Density-matrix bounds for the methylperoxy radical (CH₃OO) as O1–O2–C bends, (7e, 7o)

The model geometry is Cs, with these bond lengths in Å: O1–O2 1.29; C–O2 1.43; C–H1 1.09; C–H2, C–H3 1.09. Angles: O1–O2–C 112°, H1–C–O2 106°, H2–C–O2 109°. Dihedrals: H2–C–O2–O1 −60°, H1–C–O2–O1 180°. From there the angle O1–O2–C is set to θ = 90°, 105°, 120°, 135°, 150°, 165° and 180°, the two arms turning rigidly. At each point H is the Coulomb Hamiltonian of 7 electrons in the 7 natural orbitals of a ²A″ CASSCF/cc-pVDZ solution, with 9 inner orbitals (7 a′, 2 a″) kept full. This finite model is defined by its integrals in double precision, and its lower bounds say nothing about the continuum.

Orbitals at 105° (Cs labels; main atomic weights):
1 (a′): σ(C–H1); C 2p 41%, H1 1s 40%
2 (a′): σ(C–O2); O2 2p 58%, C 2p 29%
3 (a′): σ(O1–O2); O1 2p 48%, O2 2p 46%
4 (a″): π*(O1–O2); O1 2p 87%, O2 2p 13%
5 (a′): σ*(O1–O2); O1 2p 41%, O2 2p 36%
6 (a′): σ*(C–O2); C 2p 41%, O2 2p 26%
7 (a′): σ*(C–H1); H1 1s 53%, C 2p 33%

E(θ) is H's lowest doublet eigenvalue, in millihartree (mEh) from −189.209 hartree. The correlation energy will mean its depth below Φ, the high-spin determinant of these orbitals with most weight in that state. How do the lower bounds hold up along this path, and what do they prove about its shape?

Energy bounds are rounded outwards (lower ones down, upper ones up). The gaps and percentages that follow come from the printed numbers.

⟨H⟩ is linear in the one- and two-electron density matrices (the moments), so its minimum under conditions that every state obeys is a lower bound, here certified in interval arithmetic. The minimizing moments are called the optimum. With annihilators a, occupations n = a†a and their total N, ⟨B†B⟩ ≥ 0 for any linear combination B of monomials aa (D), a†a† (Q) or a†a (G). For aaa (T1) or a†aa (T2), the three-electron terms cancel in ⟨B†B + BB†⟩ ≥ 0. With S_z = S = 1/2, the sum rules are ⟨X(N↑ − 4)⟩ = ⟨X(N↓ − 3)⟩ = ⟨XS₊⟩ = 0 for X = 1 or a†a.

Full CI gives the trial state Ψ (²A″), which is numerically exact, so the gaps below are the lower bounds' own slack.
θ | natural occupations | weight of Φ | correlation energy | E ≤
90° | 1.98 1.97 1.96 1.00 0.04 0.03 0.02 | 0.96 | 83.6 | −52.390
105° | 1.98 1.97 1.96 1.00 0.04 0.03 0.02 | 0.96 | 82.0 | −81.764
120° | 1.98 1.97 1.96 1.00 0.04 0.02 0.02 | 0.96 | 81.0 | −78.460
135° | 1.98 1.97 1.96 1.00 0.04 0.02 0.02 | 0.96 | 80.2 | −56.087
150° | 1.98 1.98 1.96 1.00 0.04 0.02 0.02 | 0.96 | 78.6 | −23.318
165° | 1.98 1.98 1.97 1.00 0.04 0.02 0.02 | 0.96 | 74.2 | 10.163
180° | 1.99 1.98 1.97 1.00 0.03 0.02 0.01 | 0.97 | 66.8 | 29.693

Lower bounds, with each gap as a share of the correlation energy:
θ | DQ | DQG | DQG+T1 | DQG+T1+T2
90° | −297 (293%) | −56.35 (4.7%) | −53.316 (1.1%) | −52.520 (0.16%)
105° | −349 (326%) | −85.85 (5.0%) | −82.642 (1.1%) | −81.878 (0.14%)
120° | −368 (357%) | −82.63 (5.1%) | −79.338 (1.1%) | −78.563 (0.13%)
135° | −357 (375%) | −60.27 (5.2%) | −56.991 (1.1%) | −56.183 (0.12%)
150° | −315 (371%) | −27.46 (5.3%) | −24.238 (1.2%) | −23.409 (0.12%)
165° | −232 (326%) | 6.16 (5.4%) | 9.276 (1.2%) | 10.081 (0.11%)
180° | −132.7 (243%) | 26.90 (4.2%) | 29.059 (0.95%) | 29.642 (0.076%)
mean seconds | 0.9 | 1.8 | 3.2 | 23

Next is the DQG optimum, uncertified. An eigenvalue is the least value of a condition's mean square over B with coefficients of norm 1 (– if above −10⁻⁵).
θ | DQG gap | largest difference from Ψ's occupations | T1 eigenvalue | T2 eigenvalue | gap closed by T1
90° | 3.96 | 0.0023 | −0.0035 | −0.0057 | 77%
105° | 4.086 | 0.0026 | −0.0035 | −0.0054 | 79%
120° | 4.17 | 0.0028 | −0.0036 | −0.0055 | 79%
135° | 4.183 | 0.0027 | −0.0036 | −0.0056 | 78%
150° | 4.142 | 0.0023 | −0.0034 | −0.0053 | 78%
165° | 4.003 | 0.0023 | −0.0034 | −0.0051 | 78%
180° | 2.793 | 0.0016 | −0.0037 | −0.0070 | 77%

At 105°, Ψ has the leading weights |2221000⟩ 0.960, |2201200⟩ 0.014, |2021020⟩ 0.0076 (digits are occupations of that point's natural orbitals, in order). The DQG optimum violates T1, for example on orbitals 1 [σ(C–H1)], 2 [σ(C–O2)], 3 [σ(O1–O2)] and 7 [σ*(C–H1)]. Take B₁ = a₇↑a₃↑a₂↓ and B₂ = a₇↑a₃↑a₁↓ (braces are anticommutators).
rounded mean of | Ψ | DQG
{B₁†, B₁} = n₂↓n₃↑n₇↑ + (1−n₂↓)(1−n₃↑)(1−n₇↑) = 1 − n₂↓ − n₃↑ − n₇↑ + n₂↓n₃↑ + n₂↓n₇↑ + n₃↑n₇↑ | 0.0097 | 0.0075
{B₂†, B₂} = n₁↓n₃↑n₇↑ + (1−n₁↓)(1−n₃↑)(1−n₇↑) | 0.0013 | −0.0002
{B₁†, B₂} = [n₃↑n₇↑ − (1−n₃↑)(1−n₇↑)]a†₂↓a₁↓ = −(1 − n₃↑ − n₇↑)a†₂↓a₁↓ | 0.0022 | 0.0024
The last column's −0.0002 for B₂ is already impossible, and the cross term makes it worse. For B = B₁ − 2B₂, ⟨B†B + BB†⟩ = 0.0075 − 4×0.0002 − 4×0.0024 = −0.0029, against 0.0061 in Ψ. Alone, this 2×2 block gains next to nothing.

That optimum also violates T2, for example on orbitals 2 [σ(C–O2)], 3 [σ(O1–O2)], 5 [σ*(O1–O2)] and 6 [σ*(C–O2)]. Take B₁ = a†₃↑a₃↓a₂↓ and B₂ = a†₆↑a₅↓a₃↓.
rounded mean of | Ψ | DQG
{B₁†, B₁} = n₂↓(1−n₃↑)n₃↓ + (1−n₂↓)n₃↑(1−n₃↓) = n₃↑ − n₂↓n₃↑ + n₂↓n₃↓ − n₃↑n₃↓ | 0.0014 | 0.0011
{B₂†, B₂} = n₃↓n₅↓(1−n₆↑) + (1−n₃↓)(1−n₅↓)n₆↑ | 0.0015 | 0.0010
{B₁†, B₂} = −[n₃↓ + (1−n₃↓)]a†₂↓a†₆↑a₅↓a₃↑ = −a†₂↓a†₆↑a₅↓a₃↑ | 0.0006 | 0.0019
In the last column the cross term's size exceeds the Cauchy–Schwarz limit √(0.0011×0.0010) = 0.0010. For B = B₁ − B₂, ⟨B†B + BB†⟩ = 0.0011 + 0.0010 − 2×0.0019 = −0.0017, against 0.0017 in Ψ. Alone, this 2×2 block gains next to nothing.

At 135°, where the DQG gap is largest in mEh, Ψ has the leading weights |2221000⟩ 0.961, |2201200⟩ 0.013, |0221002⟩ 0.0063. The DQG optimum violates T1, for example on orbitals 2 [σ(C–O2)], 3 [σ(O1–O2)] and 5 [σ*(O1–O2)]. Take B₁ = a₅↓a₃↓a₃↑ and B₂ = a₅↓a₃↑a₂↓.
rounded mean of | Ψ | DQG
{B₁†, B₁} = n₃↑n₃↓n₅↓ + (1−n₃↑)(1−n₃↓)(1−n₅↓) = 1 − n₃↑ − n₃↓ − n₅↓ + n₃↑n₃↓ + n₃↑n₅↓ + n₃↓n₅↓ | 0.0041 | 0.0030
{B₂†, B₂} = n₂↓n₃↑n₅↓ + (1−n₂↓)(1−n₃↑)(1−n₅↓) | 0.0023 | 0.0012
{B₁†, B₂} = −[n₃↑n₅↓ − (1−n₃↑)(1−n₅↓)]a†₃↓a₂↓ = (1 − n₃↑ − n₅↓)a†₃↓a₂↓ | 0.0024 | 0.0029
In the last column the cross term's size exceeds the Cauchy–Schwarz limit √(0.0030×0.0012) = 0.0019. For B = B₁ − B₂, ⟨B†B + BB†⟩ = 0.0030 + 0.0012 − 2×0.0029 = −0.0016, against 0.0016 in Ψ. Alone, this 2×2 block gains next to nothing.

That optimum also violates T2, for example on orbitals 2 [σ(C–O2)], 3 [σ(O1–O2)] and 6 [σ*(C–O2)]. Take B₁ = a†₃↑a₆↓a₂↓ and B₂ = a†₃↑a₆↓a₃↓.
rounded mean of | Ψ | DQG
{B₁†, B₁} = n₂↓(1−n₃↑)n₆↓ + (1−n₂↓)n₃↑(1−n₆↓) = n₃↑ − n₂↓n₃↑ + n₂↓n₆↓ − n₃↑n₆↓ | 0.0048 | 0.0033
{B₂†, B₂} = (1−n₃↑)n₃↓n₆↓ + n₃↑(1−n₃↓)(1−n₆↓) | 0.0027 | 0.0021
{B₁†, B₂} = [(1−n₃↑)n₆↓ − n₃↑(1−n₆↓)]a†₂↓a₃↓ = −(n₃↑ − n₆↓)a†₂↓a₃↓ | 0.0021 | 0.0037
In the last column the cross term's size exceeds the Cauchy–Schwarz limit √(0.0033×0.0021) = 0.0026. For B = B₁ − B₂, ⟨B†B + BB†⟩ = 0.0033 + 0.0021 − 2×0.0037 = −0.0020, against 0.0033 in Ψ. Alone, this 2×2 block gains next to nothing.

At 180°, Ψ has the leading weights |2221000⟩ 0.969, |2201200⟩ 0.011, |2021020⟩ 0.0078. The DQG optimum violates T1, for example on orbitals 1 [on O2], 3 [σ(O1–O2)], 5 [σ*(O1–O2)] and 7 [partly outer O2 p]. Take B₁ = a₇↑a₅↑a₁↓ and B₂ = a₅↓a₅↑a₃↑.
rounded mean of | Ψ | DQG
{B₁†, B₁} = n₁↓n₅↑n₇↑ + (1−n₁↓)(1−n₅↑)(1−n₇↑) = 1 − n₁↓ − n₅↑ − n₇↑ + n₁↓n₅↑ + n₁↓n₇↑ + n₅↑n₇↑ | 0.0020 | 0.0012
{B₂†, B₂} = n₃↑n₅↑n₅↓ + (1−n₃↑)(1−n₅↑)(1−n₅↓) | 0.0009 | 0.0006
{B₁†, B₂} = [n₅↑ + (1−n₅↑)]a†₁↓a†₇↑a₅↓a₃↑ = a†₁↓a†₇↑a₅↓a₃↑ | −0.0008 | −0.0017
In the last column the cross term's size exceeds the Cauchy–Schwarz limit √(0.0012×0.0006) = 0.0008. For B = B₁ + B₂, ⟨B†B + BB†⟩ = 0.0012 + 0.0006 − 2×0.0017 = −0.0016, against 0.0013 in Ψ. Alone, this 2×2 block gives E ≥ 26.94, closing 1.4% of the gap.

One point's lower bound and another's upper bound enclose E(180°) − E(105°), which the trial energies put at 111.457.
conditions | at least | at most | width over that
DQG | 26.90 − (−81.764) = 108.664 | 29.693 − (−85.85) = 115.543 | 6.2%
DQG+T1 | 29.059 − (−81.764) = 110.823 | 29.693 − (−82.642) = 112.335 | 1.4%
DQG+T1+T2 | 29.642 − (−81.764) = 111.406 | 29.693 − (−81.878) = 111.571 | 0.15%
DQG+T1 proves that 105° is the lowest of these points in this orbital space, whereas DQG cannot rule out 120°.